Vibrational levels v = 0 to 6 of ¹³⁷Ba³¹P

The ²Π state of ¹³⁷Ba³¹P, not rotating and with electron spin ignored, is modelled in cm⁻¹ on the whole line by

H = −1.128 d²/dx² + V, V = 18660y² + 2000y³ − 1800y⁴ − 2000y⁵ + 900y⁶, y = 1 − e⁻ˣ < 1.

Here x = 1.3(r − 2.742) for a bond length r in Å, and the reduced mass 25.259 u gives the kinetic coefficient K = 1.128. V was fitted to B3LYP/def2-TZVPP energies from 2.49 to 3.11 Å (rms error 0.3 cm⁻¹ about its unrounded minimum) and made to keep a single well outside that range; the rounded numbers define H.

Enclose the eigenvalues E₀ < … < E₆. Could a single Morse curve have these 7 levels? All claims are about this model, not about experiment.

Bounds, including derived ones and any figure marked "at least", are rounded outwards (lower ones down, upper ones up). Unless stated otherwise, widths and differences come from the printed numbers.

A lower bound on E₆ from a trial function needs one on E₇ first. The Morse curve M = 17560(y + 0.0058)² − 9 lies under V, since V − M ≈ 8.409 − 203.7y + 1100y² + 2000y³ − 1800y⁴ − 2000y⁵ + 900y⁶ is never negative for y ≤ 1 (Sturm's theorem). Its levels, 283.1121(v + ½) − 1.128(v + ½)² − 9, are lower bounds by the min–max principle: E₀ ≥ 132.2, E₁ ≥ 413.1, E₂ ≥ 691.7, E₃ ≥ 968.0, E₄ ≥ 1242.1, E₅ ≥ 1513.9, E₆ ≥ 1783.5 and E₇ ≥ 2050.8.

As trial functions take φ_v = exp(−(127.9 − v)x − 128e⁻ˣ) L_v^(255.8 − 2v)(256e⁻ˣ), with L a Laguerre polynomial. They are the eigenfunctions of a Morse curve close to 18481(y + 0.00313)², and their mean energies ε and variances σ² are rational. Kato's inequalities, ε − σ²/(β − ε) ≤ E_v ≤ ε + σ²/(ε − α) for E_(v−1) ≤ α < ε < β ≤ E_(v+1), pass each level's best bound so far to its neighbour. Going down, the first step is 1838.172 − 137.8/(2050.8 − 1838.172) for E₆. Going up from E₀ ≤ 144.86, the first step is 432.660 + 76.75/287.8 for E₁.

v | ε | σ² | lower | upper
0 | 144.858 | 35.53 | 144.73 | 144.86
1 | 432.660 | 76.75 | 432.39 | 432.93
2 | 718.240 | 77.48 | 717.96 | 718.52
3 | 1001.588 | 64.12 | 1001.35 | 1001.82
4 | 1282.698 | 58.49 | 1282.48 | 1282.91
5 | 1561.562 | 78.34 | 1561.27 | 1561.85
6 | 1838.172 | 137.8 | 1837.52 | 1838.68

Lehmann's method uses all functions at once: if (H − λ)(H − 2050.8) is negative on a j-dimensional space, at least j levels lie between λ and 2050.8, and as at most 7 lie below that, E_(7−j) > λ. Take exp(−(121.9 + k)x − 128e⁻ˣ) for k = 0, …, N − 1, which span φ₀ to φ₆ at N = 7. With Ritz values from above, the widths for some of the levels, in parts per million of the fundamental (287.9 cm⁻¹), are as follows. The first row is the table above, and the others are taken before rounding. Only the first row's time includes optimizing the exponents.

functions | E₀ | E₁ | E₃ | E₄ | E₅ | E₆ | time
one each | 450 | 1900 | 1600 | 1500 | 2000 | 4000 | 700 ms
N = 7 | <0.001 | 0.017 | 26 | 160 | 420 | 1800 | 7 ms
N = 11 | <0.001 | <0.001 | <0.001 | 0.0038 | 0.039 | 2.3 | 10 ms
N = 15 | <0.001 | <0.001 | <0.001 | <0.001 | <0.001 | <0.001 | 10 ms

For v = 2 and 3, ε is provably below E_v (by up to 0.028), so the mean alone would have been a false upper bound. The best of these enclosures for ¹³⁷Ba³¹P, rounded outwards, are:

v | E_v | E_v − 2E_(v−1) + E_(v−2)
0 | [144.74039, 144.74040] | –
1 | [432.63672, 432.63673] | –
2 | [718.26251, 718.26252] | [−2.27056, −2.27052]
3 | [1001.61600, 1001.61601] | [−2.27232, −2.27228]
4 | [1282.69521, 1282.69522] | [−2.27430, −2.27426]
5 | [1561.49796, 1561.49797] | [−2.27648, −2.27644]
6 | [1838.02183, 1838.02184] | [−2.27890, −2.27886]

A Morse spectrum has equal second differences, so these levels are not one. Extrapolating it from the lowest three gives 15E₂ − 24E₁ + 10E₀ for v = 6. That lies in [1838.06003, 1838.06052], and is too high by at least 0.038 cm⁻¹.

Gaps and ratios use the printed bounds unless stated. Intermediate decimals and uncertified values are each rounded from full precision.